A sum of squares for the XY model on the complete bipartite graph of 2 + 3 sites

Each site has a spin ½ with Pauli matrices X, Y, Z, and a string is a product of these. Enclose the lowest eigenvalue E₀ of
  (a) H = −X₁X₃ − X₁X₄ − X₁X₅ − X₂X₃ − X₂X₄ − X₂X₅ − 4Y₁Y₃ − Y₁Y₄ − Y₁Y₅ − 4Y₂Y₃ − Y₂Y₄ − Y₂Y₅
  (b) H = −4X₁X₃ − 4X₁X₄ − 4X₁X₅ − X₂X₃ − X₂X₄ − X₂X₅ − Y₁Y₃ − Y₁Y₄ − Y₁Y₅ − Y₂Y₃ − Y₂Y₄ − Y₂Y₅

Bounds are rounded outwards (lower ones down, upper ones up). Unless stated otherwise, percentages come from the rounded numbers as printed.

(a) Giving each term its own lowest eigenvalue, E₀ ≥ −18. The aim is to write the energy as a constant plus squares A†A, whose means cannot be negative. H is unchanged by the site permutations (1 2) and (4 5). Average the ground state over the group that these generate, and write ≃ between operators that then have equal means. Then H ≃ −2X₁X₃ − 4X₁X₄ − 8Y₁Y₃ − 4Y₁Y₄. In A†A, two strings with real coefficients leave a cross term only if they commute, and a relative factor i reverses that. Take
  A₁ = 2X₂X₄ + 4iZ₁X₃Y₅ + 4Z₁Z₃ − X₃X₅
    A₁†A₁ = 37 + 16Z₁X₂Z₃X₄ − 4X₂X₃X₄X₅ − 32Y₃Y₅ + 8Z₁Z₅ ≃ 37 + 16Z₁X₂Z₃X₄ − 4X₁X₃X₄X₅ − 32Y₃Y₄ + 8Z₁Z₄
  A₂ = 8 − 3X₂X₃ − 7Y₂Y₅ − X₄X₅
    A₂² = 123 − 48X₂X₃ − 112Y₂Y₅ − 16X₄X₅ + 6X₂X₃X₄X₅ ≃ 123 − 48X₁X₃ − 112Y₁Y₄ − 16X₄X₅ + 6X₁X₃X₄X₅
  A₃ = 8Y₃ + Y₅ − 10Y₂ + iX₁Z₃ − 2iZ₂X₄ − 2iZ₂X₅
    A₃†A₃ = 174 + 16Y₃Y₅ − 160Y₂Y₃ − 16X₁X₃ − 20Y₂Y₅ − 4Z₂Z₅ − 40X₂X₄ − 40X₂X₅ − 4X₁Z₂Z₃X₄ − 4X₁Z₂Z₃X₅ + 8X₄X₅ ≃ 174 + 16Y₃Y₄ − 160Y₁Y₃ − 16X₁X₃ − 20Y₁Y₄ − 4Z₁Z₄ − 80X₁X₄ − 8Z₁X₂Z₃X₄ + 8X₄X₅
Let W = A₁†A₁ + A₂² + 2A₃†A₃, and compare it with the energy term by term:
operator | coefficient in W | in 40H
X₁X₃ | −48 + 2·(−16) = −80 | −80
X₁X₄ | 2·(−80) = −160 | −160
Y₁Y₃ | 2·(−160) = −320 | −320
Y₁Y₄ | −112 + 2·(−20) = −152 | −160
Z₁X₂Z₃X₄ | 16 + 2·(−8) = 0 | 0
X₁X₃X₄X₅ | −4 + 6 = 2 | 0
Y₃Y₄ | −32 + 2·16 = 0 | 0
Z₁Z₄ | 8 + 2·(−4) = 0 | 0
X₄X₅ | −16 + 2·8 = 0 | 0
1 | 37 + 123 + 2·174 = 508 | 0
So 40H ≃ W − 508 − 8Y₁Y₄ − 2X₁X₃X₄X₅. As ⟨W⟩ ≥ 0 and no string's mean exceeds 1 in size, E₀ ≥ (−508 − 8 − 2)/40 = −12.95.

For an upper bound, take these blocks side by side (unnormalized, with Z = 1 on ↑):
  −5i|↑↑⟩ + 6|↑↓⟩ + 6|↓↑⟩ + 5i|↓↓⟩ on sites 1 and 3, with ⟨X₁⟩ = ⟨X₃⟩ = 0, ⟨Y₁⟩ = ⟨Y₃⟩ = 60/61, ⟨X₁X₃⟩ = 11/61, ⟨Y₁Y₃⟩ = 1
  −5i|↑↑⟩ + 6|↑↓⟩ + 6|↓↑⟩ + 5i|↓↓⟩ on sites 2 and 4, with ⟨X₂⟩ = ⟨X₄⟩ = 0, ⟨Y₂⟩ = ⟨Y₄⟩ = 60/61, ⟨X₂X₄⟩ = 11/61, ⟨Y₂Y₄⟩ = 1
  |↑⟩ + i|↓⟩ on site 5, with ⟨X₅⟩ = 0, ⟨Y₅⟩ = 1
A term's mean is the product of its parts' means in the blocks. This gives ⟨H⟩ = −11/61 − 11/61 − 4 − (60/61)·(60/61) − 60/61 − 4·(60/61)·(60/61) − 1 − 60/61 ≤ −12.1652.

Hence −12.95 ≤ E₀ ≤ −12.1652, a gap of 6.5% of the trial energy's depth below the spectrum's mean (at 0). Numerically (uncertified) E₀ ≈ −12.5878, so the upper bound has 54% of the slack. Of the unrounded lower bound's slack in the ground state, in shares rounded to add up, the squares in turn hold 22%, 45%, 16%, and the leftover terms 17%.

(b) Term by term, E₀ ≥ −21. H is unchanged by the site permutations (3 4 5) and (3 4). Average the ground state over the group that these generate, and write ≃ between operators that then have equal means. Then H ≃ −12X₁X₃ − 3X₂X₃ − 3Y₁Y₃ − 3Y₂Y₃. Take
  A₁ = 9 − 8X₁X₃ − 2Y₁Y₄ − 2Y₂Y₃
    A₁² = 153 − 144X₁X₃ − 36Y₁Y₄ − 36Y₂Y₃ + 8Y₁Y₂Y₃Y₄ ≃ 153 − 144X₁X₃ − 36Y₁Y₃ − 36Y₂Y₃ + 8Y₁Y₂Y₃Y₄
  A₂ = X₂X₃ + Y₁Y₃ − 4Y₂Y₅ − 4iZ₂X₄Y₅ − X₃X₄
    A₂†A₂ = 35 − 34X₂X₄ − 8Y₁Y₂Y₃Y₅ ≃ 35 − 34X₂X₃ − 8Y₁Y₂Y₃Y₄
Let W = A₁² + A₂†A₂:
operator | in W | in 12H
X₁X₃ | −144 | −144
X₂X₃ | −34 | −36
Y₁Y₃ | −36 | −36
Y₂Y₃ | −36 | −36
Y₁Y₂Y₃Y₄ | 8 − 8 = 0 | 0
1 | 153 + 35 = 188 | 0
So 12H ≃ W − 188 − 2X₂X₃. Thus E₀ ≥ (−188 − 2)/12 = −95/6 ≥ −15.8334.

For an upper bound, take these blocks side by side:
  4|↑↑↑⟩ − 5|↑↑↓⟩ − 5|↑↓↑⟩ + 5|↑↓↓⟩ − 5|↓↑↑⟩ + 5|↓↑↓⟩ + 5|↓↓↑⟩ − 4|↓↓↓⟩ on sites 1, 3 and 4, with ⟨X₁⟩ = ⟨X₃⟩ = ⟨X₄⟩ = −90/91, ⟨Y₁⟩ = ⟨Y₃⟩ = ⟨Y₄⟩ = 0, ⟨X₁X₃⟩ = ⟨X₁X₄⟩ = 90/91, ⟨Y₁Y₃⟩ = ⟨Y₁Y₄⟩ = 10/91
  4|↑↑⟩ − 5|↑↓⟩ − 5|↓↑⟩ + 4|↓↓⟩ on sites 2 and 5, with ⟨X₂⟩ = ⟨X₅⟩ = −40/41, ⟨Y₂⟩ = ⟨Y₅⟩ = 0, ⟨X₂X₅⟩ = 1, ⟨Y₂Y₅⟩ = 9/41
This gives ⟨H⟩ = −4·(90/91) − 4·(90/91) − 4·(−90/91)·(−40/41) − (−40/41)·(−90/91) − (−40/41)·(−90/91) − 1 − 10/91 − 10/91 − 9/41 = −8070/533 ≤ −15.1407.

Hence −15.8334 ≤ E₀ ≤ −15.1407, a gap of 4.6% of the trial energy's depth below the spectrum's mean (at 0). Numerically E₀ ≈ −15.4476, so the lower bound has 56% of the slack. The squares hold 61%, 37%, and the leftover terms 2%.